A spin-1 Coulomb problem with Rashba coupling, in an in-plane Zeeman field

In effective atomic units, H = ½p² + 0.25(S_xp_y − S_yp_x) − S_x − 1/r, with spin-1 matrices S. Enclose E, the lowest level with even parity under x → −x combined with 2S_x² − 1, in the 2D continuum.

Bounds are rounded outwards (lower ones down, upper ones up), and each ε up to which W ≥ 0 is proved is rounded down. Gaps and percentages come from the printed numbers.

Without the attraction, H₀ has the lowest band ½p² − √((0.25p_y − 1)² + (0.25p_x)²). At its minimum the spin lies along the field, and the energy is E₀ = −0.25²/2 − 1 = −33/32. Below, a label (m, spin) stands for its normalized projection on the mirror sector, so that m = 0 with +1 has the spinor (|+1⟩ + |−1⟩)/√2.

Absorbing the coupling into a matrix gauge field costs at most (0.0625 + 0.0625)/2, so the diamagnetic inequality gives E ≥ −2 − 0.0625 − 1 = −3.0625. Giving 0.44p² to the attraction puts its lowest level in this sector, n = 1/2, at −2/0.88. Then the band of H₀ − 0.44p² starts at −0.25²/0.24 − 1 = −121/96. Together, E ≥ −3.534. From above, the trial function e^(−λr) with n, m, spin = 1/2, 0, 0 has ⟨H⟩ = 0.5λ² − 2λ, and λ = 2 gives E ≤ −2.

To prove E ≥ ε, show that H − ε has no negative eigenvalue. For a share t of the kinetic energy, write H − ε = [t(p² + λ²)/2 − 1/r] + W. The bracket is diagonal in the Sturmians, which are Coulomb functions with the common exponent λ and ⟨1/r⟩ = 1. Its entries are tλn − 1, with n = radial nodes + |m| + ½, so only the first few are negative. If W ≥ 0, then W ≥ WP(PWP)⁻¹PW for any projector P (Aronszajn), and with P on a few Sturmians that leaves a finite matrix.

Now P takes all Sturmians with n ≤ N. The upper bound is Rayleigh–Ritz's in the same shells, with its own λ, and both are checked in interval arithmetic.
N | functions | λ | t | lower | upper | gap/binding | seconds, given λ
1/2 | 2 | 2 | 0.88 | −3.0520 | −3.000 | 0.026 | 0.009
3/2 | 7 | 2 | 0.88 | −3.04288 | −3.04228 | 3.0e-4 | 0.009
5/2 | 15 | 2 | 0.88 | −3.0427435 | −3.0427370 | 3.2e-6 | 0.01
9/2 | 40 | 2 | 0.88 | −3.0427417021 | −3.0427416986 | 1.7e-9 | 0.01
The binding energy obeys 2.0114916986 ≤ E₀ − E ≤ 2.0114917021, and relative gaps use its lower end. The earlier lower bounds fall short of the best upper one by 0.98% (diamagnetic inequality) and 24% (shared kinetic energy).

At N = 3/2 and λ = 2, a small t leaves more Sturmians with tλn < 1, and a large t makes W ≥ 0 fail sooner:
t | 1/(tλ) | W ≥ 0 is proved up to ε = | lower
0.09 | 5.56 | −1.215 | none found
0.2 | 2.50 | −1.440 | none found
0.5 | 1.00 | −2.063 | −3.04370
0.88 | 0.568 | −3.021 | −3.04288
0.93 | 0.538 | −3.307 | −3.307

The best Ritz function's moments (uncertified), with the first trial's in brackets, are ⟨1/r⟩ ≈ 4.01 (4.00), ⟨r⟩ ≈ 0.499 (0.500), ⟨S_xp_y − S_yp_x⟩ ≈ −0.342 (0) and ⟨S_x⟩ ≈ 0.997 (0). The weights of abs(m) = 0 and 1 are 0.9857 and 0.0142, with the rest at higher abs(m).

Varying the Zeeman field:
Zeeman field | E₀ | binding at least | at most
0 | −0.03125 | 2.0305 | 2.0306
0.5 | −0.53125 | 2.0132 | 2.0133
1 | −33/32 | 2.0114 | 2.0115
2 | −65/32 | 2.0092 | 2.0093
4 | −4.03125 | 2.0067 | 2.0068

The sector's lowest level of H + gS_x is concave in g, and its slope is the mean ⟨S_x⟩. So the chords between lower bounds at ±g and E ≤ −3.0427416986 enclose that mean.
g | lower at g | lower at −g | mean ≥ | ≤
0.3 | −2.7437211931 | −3.3419300756 | 0.99673 | 0.99730
0.03 | −3.0128310923 | −3.0726539578 | 0.997020 | 0.997076
0.003 | −3.0397505661 | −3.0457328545 | 0.9970441 | 0.9970520